Closed-walk bounds for the Γ-matrix Kitaev model on a four-coordinated trigonal net, K = (1, 1, 1)

Spins 3/2, each with five anticommuting Hermitian matrices Γ that square to 1, sit on an infinite four-coordinated trigonal net. Its 3D cell has twelve sites (A1 to A12), and A5(1,0,1) is A5 shifted by (1,0,1) cells. Each cell's 24 bonds form three symmetry classes:
class 1, K₁ = 1: A1–A3, A2–A7, A4–A5(1,0,1), A6–A9(0,0,1), A8–A10, A11–A12 (making dimers)
class 2, K₂ = 1: A1–A4, A1–A6, A2–A5, A2–A12(0,0,−1), A3–A5(1,1,0), A3–A9(1,0,0), A4–A7(0,−1,0), A6–A10(−1,−1,0), A7–A11(−1,0,0), A8–A9, A8–A12(0,1,−1), A10–A11 (making hexagons)
class 3, K₃ = 1: A1–A2, A3–A10, A4–A12, A5–A6(0,0,−1), A7–A8, A9–A11(−1,0,−1) (making dimers)
A site uses a different Γ for each of its bonds in H = Σ K ΓᵢΓⱼ. Bound the ground-state energy per site, e, without assuming a flux sector.

Bounds are rounded outwards (lower ones down, upper ones up). Gaps come from the printed bounds.

Kitaev's mapping turns H into free Majorana fermions with conserved bond signs uᵢⱼ = −uⱼᵢ = ±1. For the best signs, e = −⟨|ε|⟩/2, averaged over the eigenvalues ε of Mᵢⱼ = iKuᵢⱼ. Row sums show |ε| ≤ 4. The moments μₙ = ⟨εⁿ⟩ count closed walks, and odd loops cancel against their reverses. Let w₁, w₂, w₃, w₄, w₅, w₆, w₇ be the mean product of iu around these loops, from −1 (π flux) to 1:
w₁: A1–A3–A10–A11–A12–A4, six hexagons a cell
w₂: A1–A4–A12–A2(0,0,1)–A5(0,0,1)–A6, six hexagons a cell
w₃: A1–A2–A7–A8–A10–A3, two hexagons a cell
w₄: A1–A4–A7(0,−1,0)–A11(−1,−1,0)–A10(−1,−1,0)–A6, two hexagons a cell
w₅: A1–A2–A7–A8–A10–A11–A12–A4, twelve octagons a cell
w₆: A1–A2–A5–A3(−1,−1,0)–A9(0,−1,0)–A8(0,−1,0)–A7(0,−1,0)–A4, twelve octagons a cell
w₇: A1–A3–A10–A11–A12–A2(0,0,1)–A5(0,0,1)–A6, twelve octagons a cell
With ΣK² = 4 at A1,
  μ₂ = 4
  μ₄ = 28
  μ₆ = 232 + 6w₁ + 6w₂ + 2w₃ + 2w₄
  μ₈ = 2092 + 144w₁ + 144w₂ + 48w₃ + 48w₄ + 16w₅ + 16w₆ + 16w₇
  μ₁₀ = 19864 + 2430w₁ + 2430w₂ + 810w₃ + 810w₄ + 480w₅ + 480w₆ + 480w₇ + 380v
where −1 ≤ v ≤ 1 averages the 228 further loops a cell that 10 steps can trace.

Cauchy–Schwarz gives e ≥ −√μ₂/2 ≥ −1.0000. An even polynomial that touches t = |ε| from above at 3/2 and 3 uses more:
  8019 + 6075t² − 432t⁴ + 16t⁶ − 13122t = (2t − 3)²(t − 3)²(99 + 36t + 4t²) ≥ 0.
Averaging gives 13122⟨|ε|⟩ ≤ 23935 + 96w₁ + 96w₂ + 32w₃ + 32w₄, which is at most 24191, at w₁ = 1, w₂ = 1, w₃ = 1 and w₄ = 1. So e ≥ −24191/26244 > −0.9218.

For a trial sector, take u = 1 along each bond as listed, but −1 on A2–A7, A2–A5, A8–A12(0,1,−1), A3–A10 and A9–A11(−1,0,−1), repeated in every cell. Then w₁ = 1, w₂ = 1, w₃ = −1, w₄ = 1, w₅ = −1, w₆ = 1 and w₇ = 1, and this sector has μ₄ = 28 and μ₆ = 244. Hölder's inequality gives e ≤ −√(μ₂³/μ₄)/2 ≤ −0.7559, and polynomials under |ε| of degree 8, 12 and 32 give −0.8368, −0.8626 and −0.8849. An uncertified band sum is −0.8884.

Any even polynomial above |ε| on [0, 4] bounds e from below once every loop is given its worst flux. A linear program picks one of each degree, and Sturm's theorem checks it. An entry keeps the bound of an earlier polynomial, of the same or a lower degree, where that is higher. The last two columns describe the uncertified optimum, and like the gap they use the loop relations.
degree | loop types | e ≥ | with loop relations | relative gap to −0.8849 | touches at t | w₁, w₂, w₃, w₄
2 | 0 | −1.0000 | −1.0000 | 13% | 2.0 | –
4 | 0 | −0.9533 | −0.9533 | 7.7% | 1.7, 4.0 | –
6 | 4 | −0.9206 | −0.9206 | 4.0% | 1.4, 3.1 | 1, 1, 1, 1
8 | 7 | −0.9163 | −0.9110 | 2.9% | 1.2, 2.8, 4.0 | 1, 1, 1, 1
10 | 31 | −0.9136 | −0.9033 | 2.1% | 1.0, 2.4, 3.5 | 1, 1, 1, 1
12 | 129 | −0.9136 | −0.9000 | 1.7% | 0.9, 2.3, 3.3, 4.0 | 1, 1, 1, −1
Loops of types 1 and 2 merge into one of type 7, whose sign is their product. That relation requires w₁ + w₂ − w₇ ≤ 1. Without the relations, the optimum at degree 8 has w₁ = 1, w₂ = 1 and w₇ = −1, which makes the left side 3.

The best lower bound is the table's entry for degree 12 with loop relations, from a separate polynomial that isn't printed. So −0.9000 ≤ e ≤ −0.8849. The 0.0151 between the bounds is too wide for this energy argument to fix the sign of w₁, w₂ or w₃. Only w₁, w₂ and w₃ were tested in this way.